Random pinning in a harmonic edge-centred diamond lattice: the zero-point energy

Atoms of mass 1 (A) and 2 (B) on the infinite edge-centred diamond lattice (a B site divides each bond of a diamond lattice of A sites) have one displacement x each. An A site (1/3 of all) has 4 neighbours, and a B site has 2 neighbours. A bond costs ½K(x_i − x_j)², with K = 1, and each B site has a tether ½x². Independently, with probability 1/4, each tether is removed.
Bound the quantum ground-state energy per atom, e, with ħ = 1.

Bounds and ranges, including those in percent, are rounded outwards (lower ends down, upper ends up). Gaps and other percentages come from the printed bounds.

Let ξ = 1 or 0 be the factor on a tether's stiffness, so that ξ_k = ⟨ξᵏ⟩ = 3/4 for every k ≥ 1. With D the force-constant matrix in mass-weighted coordinates, e = ½ tr √D per atom. This is 0.716762 to 0.716763 if every ξ = 1, and 0.629094 to 0.629173 if every ξ = 0. It is jointly concave in the ξ's and, as a trace norm, jointly convex in their square roots. By Jensen's inequality, the uniform crystal with ξ = 3/4 gives e ≤ 0.6974, and that with ξ = 9/16 = ⟨√ξ⟩² gives e ≥ 0.6819. Raising one ξ lowers D^(−1/2), and with it the slope of e in any other, so e is also concave in the probability. Two pure domains thus give e ≥ 3/4 × 0.716762 + 1/4 × 0.629094 ≥ 0.6948.

At most μ₀ = 1 mode per atom can have ω > 0. The moments μ_k = tr Dᵏ per atom are sums over closed walks on the atoms. Staying has the weight 4/m on A and (2 + ξ)/m on B, and stepping along a bond −K/m. Using one tether j times brings a factor ξ_j:
μ₁ = 2 + (1/3)ξ₁ = 9/4
μ₂ = 22/3 + (2/3)ξ₁ + (1/6)ξ₂ = 191/24
μ₃ = 32 + 2ξ₁ + ½ξ₂ + (1/12)ξ₃ = 543/16
μ₄ = 436/3 + (28/3)ξ₁ + (5/3)ξ₂ + (1/3)ξ₃ + (1/24)ξ₄ = 14771/96
μ₅ = 667 + (305/6)ξ₁ + (15/2)ξ₂ + (5/4)ξ₃ + (5/24)ξ₄ + (1/48)ξ₅ = 45559/64

Now 2e sums ω over the modes, and μ_k sums ω²ᵏ. By Hölder's inequality, e ≤ ½√(μ₀μ₁) ≤ 0.7500 and e ≥ ½√(μ₁³/μ₂) ≥ 0.5981. Polynomials that are nonnegative for ω ≥ 0 and have no odd power beyond ω, summed over the modes, do better:
(ω − 1)²(ω − 2)²(ω² + 6ω + 11) = ω⁶ − 12ω⁴ + 75ω² − 108ω + 44 ≥ 0, so 216e ≤ 44μ₀ + 75μ₁ − 12μ₂ + μ₃, or e ≤ 0.7000.
ω(ω − 1.5)²(ω − 2)²(244ω³ + 1708ω² + 4309ω + 4116) = 244ω⁸ − 3194ω⁶ + 16155.25ω⁴ − 47655ω² + 37044ω ≥ 0, so 74088e ≥ 47655μ₁ − 16155.25μ₂ + 3194μ₃ − 244μ₄, or e ≥ 0.6682.

Such polynomials with n double roots need the moments up to μ_2n, and the best roots are Gauss nodes. The moments are exact, from an expansion in the fluctuations of ξ with the listed number of terms.
n | μ_2n/μ_(2n−1) | terms | e ≥ | e ≤ | gap/upper bound | seconds from n − 1 to n
2 | 4.53 | 25 | 0.6837 | 0.6989 | 2.2% | 0.002
3 | 4.66 | 63 | 0.6895 | 0.6962 | 0.96% | 0.003
4 | 4.70 | 153 | 0.69419 | 0.69538 | 0.17% | 0.003
5 | 4.73 | 363 | 0.69466 | 0.69527 | 0.088% | 0.004
6 | 4.75 | 831 | 0.695091 | 0.695231 | 0.020% | 0.007
8 | 4.79 | 4155 | 0.695199 | 0.695219 | 0.0029% | 0.03
10 | 4.82 | 20486 | 0.695214 | 0.695218 | 0.00058% | 0.1
In all, 0.695214 ≤ e ≤ 0.695218.

The random mixture lies 0.050% to 0.054% above two pure domains. At other probabilities, with n = 15:
probability | μ₁ | μ₂ | e ≥ | e ≤ | excess over domains
0.1 | 2.3 | 97/12 | 0.708165 | 0.708166 | 0.022% to 0.025%
0.5 | 13/6 | 7.75 | 0.673478 | 0.673480 | 0.075% to 0.083%
0.75 | 25/12 | 181/24 | 0.651492 | 0.651497 | 0.064% to 0.075%
0.9 | 61/30 | 89/12 | 0.638135 | 0.638153 | 0.03% to 0.05%